An electron in a disc with a harmonic potential and a Robin wall: Temple and Lehmann bounds

In effective atomic units, H = −½∇² + 2r² acts in the 2D continuum region r < 1.5, with ∂ψ/∂r = −ψ at r = 1.5. States go as e^(imφ). Enclose E, the lowest level with m = −1. Levels are counted within that sector.

Bounds, including intermediate ones, are rounded outwards (lower ones down, upper ones up). Gaps and percentages come from the printed numbers.

If E < ρ ≤ E₂, the second level, then (H − E)(H − ρ) ≥ 0. That gives Temple's E ≥ ⟨H⟩ − variance/(ρ − ⟨H⟩) whenever ⟨H⟩ < ρ. Since 2r² ≥ 0, and the second level without it is at least 6.989, E₂ ≥ 6.989. Rounding down, take ρ = 6.9.

Put r = 1.5x and write the radial function as r f(x). On 0 < x < 1,
  Hf = [−4x f″ − 12f′ + 81x³ f]/(18x).
The measure is x³ dx, and f needs f′(1) = −(5/2)f(1). The first three basis functions are
  f₁ = 9 − 5x²,  Hf₁ = 80/9 + (81/2)x² − (45/2)x⁴
  f₂ = 13x² − 9x⁴,  Hf₂ = −208/9 + 48x² + (117/2)x⁴ − (81/2)x⁶
  f₃ = 17x⁴ − 13x⁶,  Hf₃ = −(272/3)x² + (416/3)x⁴ + (153/2)x⁶ − (117/2)x⁸
i, j | ⟨fᵢ, fⱼ⟩ | ⟨fᵢ, Hfⱼ⟩ | ⟨Hfᵢ, Hfⱼ⟩
1, 1 | 67/8 | 7337/216 | 401039/2592
1, 2 | 23/4 | 56693/2160 | 3365539/22680
2, 2 | 179/40 | 94733/3780 | 34072967/181440
1, 3 | 521/120 | 8957/420 | 25273559/181440
2, 3 | 761/210 | 10951/480 | 18665533/90720
3, 3 | 1033/336 | 12657/560 | 15616421/60480

Alone, f₁ has ⟨H⟩ = 7337/1809 ≈ 4.056 and variance 2.024. Subtracting 2.024/2.844 ≈ 0.712 gives E ≥ 3.344.
The 2×2 secular equation ε² − 13.601355ε + 36.776495 ≈ 0 has roots 3.7229 and 9.8785 (rounded up), so E ≤ 3.7229. Lehmann's vector, which maximizes the Temple bound, is near
  f = 2f₁ − f₂ = 18 − 23x² + 9x⁴,
  Hf = 368/9 + 33x² − (207/2)x⁴ + (81/2)x⁶,
with ⟨H⟩ = 422944/113211 ≈ 3.7359 and variance 0.2742. Subtracting 0.2742/3.164 ≈ 0.0867 gives E ≥ 3.6492.
The 3×3 secular equation ε³ − 35.5875ε² + 322.858ε − 758.233 ≈ 0 has roots 3.7020, 8.9176 and 22.968 (rounded up), so E ≤ 3.7020. Lehmann's vector is near
  f = 17f₁ − 14f₂ + 4f₃ = 153 − 267x² + 194x⁴ − 52x⁶,
  Hf = 1424/3 − (2077/6)x² − (3881/6)x⁴ + 873x⁶ − 234x⁸,
with ⟨H⟩ = 224663/60653 ≈ 3.70407 and variance 0.02658. Subtracting 0.02658/3.196 ≈ 0.00832 gives E ≥ 3.69575.

More polynomials close the gap, which is given relative to Δ = E₂ − E ≈ 5.14:
functions | Ritz upper | Temple with Ritz's vector | Lehmann lower | gap/Δ | seconds
1 | 4.06 | 3.34 | 3.34 | 0.14 | 0.001
2 | 3.723 | 3.602 | 3.655 | 0.013 | 0.003
3 | 3.7020 | 3.6919 | 3.6959 | 0.0012 | 0.004
4 | 3.70123 | 3.70088 | 3.70101 | 4.3e-5 | 0.004
6 | 3.701213967 | 3.701213873 | 3.701213914 | 1.0e-8 | 0.007

The lower bound that each floor gives, with three functions (the last is min Hψ/ψ for a polynomial with one node):
floor | ρ | Lehmann
potential's minimum | 6.989 | 3.69618
local energy | 8.84 | 3.70118
At ρ = 6.9, raising the lower bound from 3.6959 to 3.701213914 closes 87% of the 3-function gap.

Local-energy bounds on the lowest level at four values of m:
m | lower | upper
0 | 1.8874 | 1.8875
1 | 3.7012 | 3.7013
2 | 5.6832 | 5.6833
3 | 7.9999 | 8.0001
So E lies above the lowest level of m = 0, and below every level of m = 2 and 3.